Frustrated array of π junctions at offset charge 1/2 on the square lattice with diagonals: moment bootstrap

On the infinite square lattice with diagonals (both diagonals of every square are bonds), each site has a phase θ and an integer charge n = −i∂/∂θ. A site has 4 side bonds and 4 diagonal bonds. With ν = n − 1/2 and θ_ij = θ_i − θ_j,
H = ½ Σ ν_i² + ½ Σ_side cos θ_ij + ¼ Σ_diagonal cos θ_ij.
Bound the ground-state energy per site, e.

Bounds and proved ranges are rounded outwards (lower ends down, upper ends up). Gaps come from the rounded bounds.

A first lower bound is an uncertainty relation. Let C + iS = −½ Σ_side exp i(θ − θ_j) − ¼ Σ_diagonal exp i(θ − θ_j) around a site, so that C² + S² ≤ 9. For A = ν − i(1/3)S, A†A ≥ 0 reads ν² ≥ (1/3)C − (1/9)S². A site's energy is at least ½ν² − ½C ≥ (1/18)C² − (1/3)C − 1/2, so e ≥ −1. Using instead ν² ≥ 1/4 and C ≤ 3 gives −11/8.

Trial states give the upper bounds −0.067 from a mean-field product with ⟨n⟩ = 0.50 and |⟨exp iθ⟩| = 0.71; −0.090 from a product of clusters of 4 sites.

The bootstrap works with the moments of a large periodic lattice's ground state, which stays a ground state when averaged over the space group, complex conjugation, the global phase and (θ, ν) → (−θ, −ν). Let 1 be a neighbour of site 0 across a side bond and 2 be a neighbour across a diagonal bond, with a prime for another such neighbour, and average over the choices. Products are Weyl-ordered. Then
e = ½⟨ν²⟩ + ⟨cos(θ₀ − θ₁)⟩ + ½⟨cos(θ₀ − θ₂)⟩.
Minimizing this under constraints that the ground state obeys gives a lower bound. For any operators O, the matrix ⟨O†O′⟩ is positive (positivity), and ⟨[H, O]⟩ = 0 (stationarity). As no O can lower the energy, the matrix G(O, O′) = ½⟨O†[H, O′] + O′†[H, O]⟩ is positive too (stability). For example,
⟨[H, ν₀ exp i(θ₀ − θ₁)]⟩ = 1/4 + ¾⟨cos(θ₁ − θ₁′)⟩ + ½⟨cos(θ₁ − θ₂)⟩ − ⟨ν₀ν₁ cos(θ₀ − θ₁)⟩ + ⟨ν₀² cos(θ₀ − θ₁)⟩ − ¼⟨cos(2θ₀ − 2θ₁)⟩ − ¾⟨cos(2θ₀ − θ₁ − θ₁′)⟩ − ½⟨cos(2θ₀ − θ₁ − θ₂)⟩ = 0
⟨[H, ν₀ exp i(θ₀ − θ₂)]⟩ = 1/8 + ⟨cos(θ₁ − θ₂)⟩ + (3/8)⟨cos(θ₂ − θ₂′)⟩ − ⟨ν₀ν₂ cos(θ₀ − θ₂)⟩ + ⟨ν₀² cos(θ₀ − θ₂)⟩ − (1/8)⟨cos(2θ₀ − 2θ₂)⟩ − ⟨cos(2θ₀ − θ₁ − θ₂)⟩ − (3/8)⟨cos(2θ₀ − θ₂ − θ₂′)⟩ = 0
G(ν, ν) = −⟨cos(θ₀ − θ₁)⟩ − ½⟨cos(θ₀ − θ₂)⟩
G(exp(iθ), exp(iθ)) = 1/2
G(ν exp(iθ), ν exp(iθ)) = 1/8 + (3/2)⟨ν²⟩ − ⟨cos(θ₀ − θ₁)⟩ − ½⟨cos(θ₀ − θ₂)⟩
G(exp(iθ), ν exp(iθ)) = 1/4 + ⟨ν²⟩

The first rung is positivity for the operators 1, ν₀, and ν_j and exp ±iθ_0j for the 8 neighbours j of site 0. Later rungs add stationarity and stability, which grow with the moments in use, and these groups of operators (not counting any that the first rung has):
phases (25 operators): exp iθ within two steps
doubles (16 operators): exp 2iθ_ij on bonds at site 0
kicks (50 operators): exp iθ_i times 1, ν_i, ν_j or exp iθ_ij on the same bonds
currents (32 operators): ν_i exp ±iθ_ij there
integers: ⟨O†N(N − 1)O′⟩ is positive for phase factors O, as N = n₀ or n₀ + n_j is a whole number
Each dual certificate is checked in interval arithmetic. Its residual is controlled by a priori bounds from ⟨ν²⟩ ≤ 3.3, which holds because e is at most the energy of n = 0.

Each row keeps the earlier constraints. Where there was a choice, the first column shows the gap that each candidate would leave, and the best was taken. Gaps to −0.090 are relative to the best trial state's gain over the state n = 0, which is 1/8 + 0.090 = 0.215.
gap if added | added | moments | largest matrix | e ≥ | gap | seconds (other candidates excluded)
– | first rung | 19 | 26 | −0.288 | 92% | 0.02
phases 92%, doubles 92%, kicks 60%, currents 60%, integers 87%, stationarity 92%, stability 92% | kicks | 68 | 50 | −0.218 | 60% | 0.05
phases 59%, doubles 60%, currents 60%, integers 55%, stationarity 59%, stability 60% | integers | 200 | 50 | −0.208 | 55% | 0.1
phases 53%, doubles 55%, currents 53%, stationarity 53%, stability 55% | phases | 230 | 66 | −0.205 | 53% | 0.1
doubles 53%, currents 52%, stationarity 51%, stability 53% | stationarity | 230 | 66 | −0.199 | 51% | 0.1
doubles 51%, currents 49%, stability 50% | currents | 236 | 66 | −0.196 | 49% | 0.2
doubles 49%, stability 46% | stability | 679 | 66 | −0.189 | 46% | 2
– | doubles | 819 | 74 | −0.187 | 45% | 3
The last rung has 87 stationarity equations. Its gap is 51% without integers, 50% without currents, 49% without stability, 48% without stationarity, 47% without kicks, 46% without doubles and still 45% without phases.

Some optimal moments of the first and last rungs follow. They are uncertified, and quantities at an optimum use their unrounded values. Extremizing a moment on the last rung, with the energy held below the best trial state's, proves a range for it. A dash marks a first-rung moment that isn't in e.
moment | first rung | last rung | proved range
⟨ν²⟩ | 0.16 | 0.29 | 0.26 to 0.53
⟨cos(θ₀ − θ₁)⟩ | −0.25 | −0.25 | −0.60 to 0.01
⟨cos(θ₀ − θ₂)⟩ | −0.23 | −0.17 | −0.62 to 0.55
⟨ν₀ν₁⟩ | – | −0.05 | −0.27 to 0.21
⟨cos(2θ₀ − 2θ₁)⟩ | – | 0.11 | −0.21 to 0.23
At the last optimum, G(exp(iθ), ν exp(iθ))² ≤ G(exp(iθ), exp(iθ)) G(ν exp(iθ), ν exp(iθ)) reads 0.538² ≤ 0.500 × 0.887. In all, −0.187 ≤ e ≤ −0.090. Fitted to the last rung's moments, the operator A ≈ ν₀ + 0.31i Σ_side sin θ_0j + 0.17i Σ_diagonal sin θ_0j − 0.11i Σ_side sin 2θ_0j − 0.04i Σ_diagonal sin 2θ_0j has ⟨A†A⟩ = 0.019 before rounding, against 0.29 for its first term alone, so its square is a nearly tight constraint.

With kicks, integers, phases, stationarity and currents added, at other Josephson couplings:
factor | e ≥ | trial state's e | ⟨ν²⟩
1/4 | 0.057 | 0.084 | 0.249 to 0.331
1/2 | −0.022 | 0.034 | 0.24 to 0.43
2 | −0.57 | −0.40 | 0.27 to 0.90
4 | −1.35 | −1.12 | 0.40 to 1.33